Sturmian bounds for Li₂H₅¹⁰⁺ as a piece of the triangular lattice

Nuclei 1–7, of charges 1, 1, 1, 1, 1, 3, 3, are fixed in the xy plane at (0,2), (1,1), (1,3), (2,0), (2,4), (3,1) and (3,3), with x in units of 0.25 and y in units of 0.25√3. An electron in ℝ³, at distances r₁, …, r₇ from them, has H = −½Δ − 1/r₁ − … − 1/r₅ − 3/r₆ − 3/r₇ in atomic units. We enclose its ground energy E.

Bounds are rounded outwards (lower ones down, upper ones up), and the ratios Mv/v up for E's lower bound and down for its upper one. Gaps and percentages of −E come from the printed bounds.

The point group C₂v makes the sites within {2,3}, {4,5} and {6,7} equivalent. The table gives the distances Rᵢⱼ, the potential of the other charges Zⱼ, and ⟨H⟩ (rounded up) in each nucleus's own 1s orbital. Distances, overlaps and matrices are shown rounded, but used unrounded.
site | to 1 | to 2 | to 3 | to 4 | to 5 | to 6 | to 7 | Σ Zⱼ/Rᵢⱼ | 1s energy
1 | 0 | 0.5 | 0.5 | 1 | 1 | 0.866 | 0.866 | 12.9 | −8.39
2 | 0.5 | 0 | 0.866 | 0.5 | 1.32 | 0.5 | 1 | 14.9 | −8.57
4 | 1 | 0.5 | 1.32 | 0 | 1.73 | 0.5 | 1.32 | 12.6 | −7.86
6 | 0.866 | 0.5 | 1 | 0.5 | 1.32 | 0 | 0.866 | 10.4 | −14.2
Site 6 gives E ≤ −14.2, and merging all 11 units of charge gives E ≥ −60.5.

In the inner product of −½Δ + k²/2, k/rᵢ = Σₙ Pᵢₙ/n, where Pᵢₙ projects on the n² Sturmians of shell n about site i (hydrogen orbitals, all with exponent k). So H ≥ −k²/2 exactly when K = Σ ZᵢPᵢₙ/n is at most k (Birman–Schwinger). Past shell N, replacing 1/n by 1/(N+1) raises K and gives a lower bound on E, while replacing it by 0 gives an upper bound. As Σₙ Pᵢₙ = 1, either leaves a finite matrix.

For N = 1, K ≤ 5.5 + ½Σ ZᵢPᵢ₁, and that sum's nonzero eigenvalues are those of Mᵢⱼ = S(Rᵢⱼ)Zⱼ, with the overlap S(R) = (1+kR)e^(−kR). For a positive v, the top one lies between the least and greatest (Mv)ᵢ/vᵢ (Collatz–Wielandt). At k = 7.2, S(0.5) = 0.126, S(0.866) = 0.014, S(1) = 0.0061, S(1.32) = 0.00077 and the rest are under 0.0005. Here are M, with its columns summed over equivalent sites, and a v:
M | 1 | 2,3 | 4,5 | 6,7 | v | Mv/v
1 | 1 | 0.251 | 0.012 | 0.085 | 1 | 1.349
2 | 0.126 | 1.014 | 0.126 | 0.395 | 1 | 1.662
4 | 0.006 | 0.126 | 1.000 | 0.379 | 1 | 1.513
6 | 0.014 | 0.132 | 0.126 | 3.043 | 1 | 3.315
So K ≤ 5.5 + 3.315/2 ≤ 7.2, and E ≥ −25.92.
For the upper bound, K ≥ Σ ZᵢPᵢ₁. At k = 4, S(0.5) = 0.406, S(0.866) = 0.140, S(1) = 0.092, S(1.32) = 0.032 and S(1.73) = 0.0078. Here are M, with its columns summed over equivalent sites, and a v:
M | 1 | 2,3 | 4,5 | 6,7 | v | Mv/v
1 | 1 | 0.812 | 0.183 | 0.838 | 3 | 4.833
2 | 0.406 | 1.140 | 0.438 | 1.493 | 5 | 4.121
4 | 0.092 | 0.438 | 1.008 | 1.313 | 4 | 4.249
6 | 0.140 | 0.498 | 0.438 | 3.419 | 8 | 4.001
So K reaches 4.001 ≥ 4, and E ≤ −8.

More shells, with k tuned, give these bounds in interval arithmetic. Only functions invariant under C₂v are needed, as the ground state is positive.
N | functions | tail 11/(N+1) | lower | upper | gap/(−E) | time
1 | 4 | 11/2 | −24.9 | −8.1 | 107% | 40 ms
2 | 15 | 11/3 | −18.0 | −11.6 | 41% | 30 ms
3 | 37 | 11/4 | −16.4 | −14.1 | 15% | 40 ms
4 | 73 | 11/5 | −16.01 | −15.15 | 5.5% | 50 ms
6 | 202 | 11/7 | −15.83 | −15.59 | 1.5% | 0.1 s
8 | 430 | 11/9 | −15.782 | −15.685 | 0.62% | 0.3 s
12 | 1295 | 11/13 | −15.760 | −15.727 | 0.21% | 2.9 s
14 | 1988 | 11/15 | −15.756 | −15.734 | 0.14% | 6.5 s
From N = 8 to 14 the gap falls like N^−2.7. The upper bound passes site 6's −14.2 by N = 4. An uncertified Ritz calculation in 355 Gaussians gives −15.747.

A cut only misprices the weight beyond it. Here, uncertified, are the N = 14 trial state's weights ⟨Pᵢₙ⟩ in percent, the Gaussians' ⟨1/rᵢ⟩ = −∂E/∂Zᵢ, and the same derivative of the N = 2 lower bound.
site | n=1 | 2 | 3 | 4 | 5 | n>5 | ⟨1/rᵢ⟩ | at N=2
1 | 7.4 | 27.2 | 37.5 | 17.0 | 3.6 | 7.3 | 1.45 | 1.79
2 | 14.9 | 34.2 | 27.2 | 11.8 | 5.4 | 6.5 | 1.69 | 2.08
4 | 5.9 | 21.8 | 28.6 | 18.4 | 10.9 | 14.4 | 1.29 | 1.94
6 | 37.0 | 25.4 | 19.0 | 11.2 | 3.3 | 4.1 | 2.22 | 3.25
So ⟨−½Δ⟩ ≈ −15.75 + 1.45 + 2×1.69 + 2×1.29 + 6×2.22 ≈ 5.0. Cutting only some sites from 8 shells to 2 drops the lower bound from −15.79 to −16.42 for {6,7} (4.0% of −E), −16.26 for {4,5} (3.0%), −16.05 for {2,3} (1.7%) and −15.93 for {1} (0.89%).

Taking one nucleus away, with the others fixed, releases its repulsion less the rise in E:
removed | N | new E | repulsion lost | net energy released
1 | 12 | [−14.370, −14.337] | [12.928, 12.929] | [11.509, 11.565]
2 | 9 | [−14.253, −14.184] | [14.910, 14.911] | [13.338, 13.430]
4 | 9 | [−14.612, −14.555] | [12.601, 12.602] | [11.400, 11.480]
6 | 9 | [−11.467, −11.406] | [31.124, 31.125] | [26.774, 26.858]
Losing nucleus 6 provably releases most among these.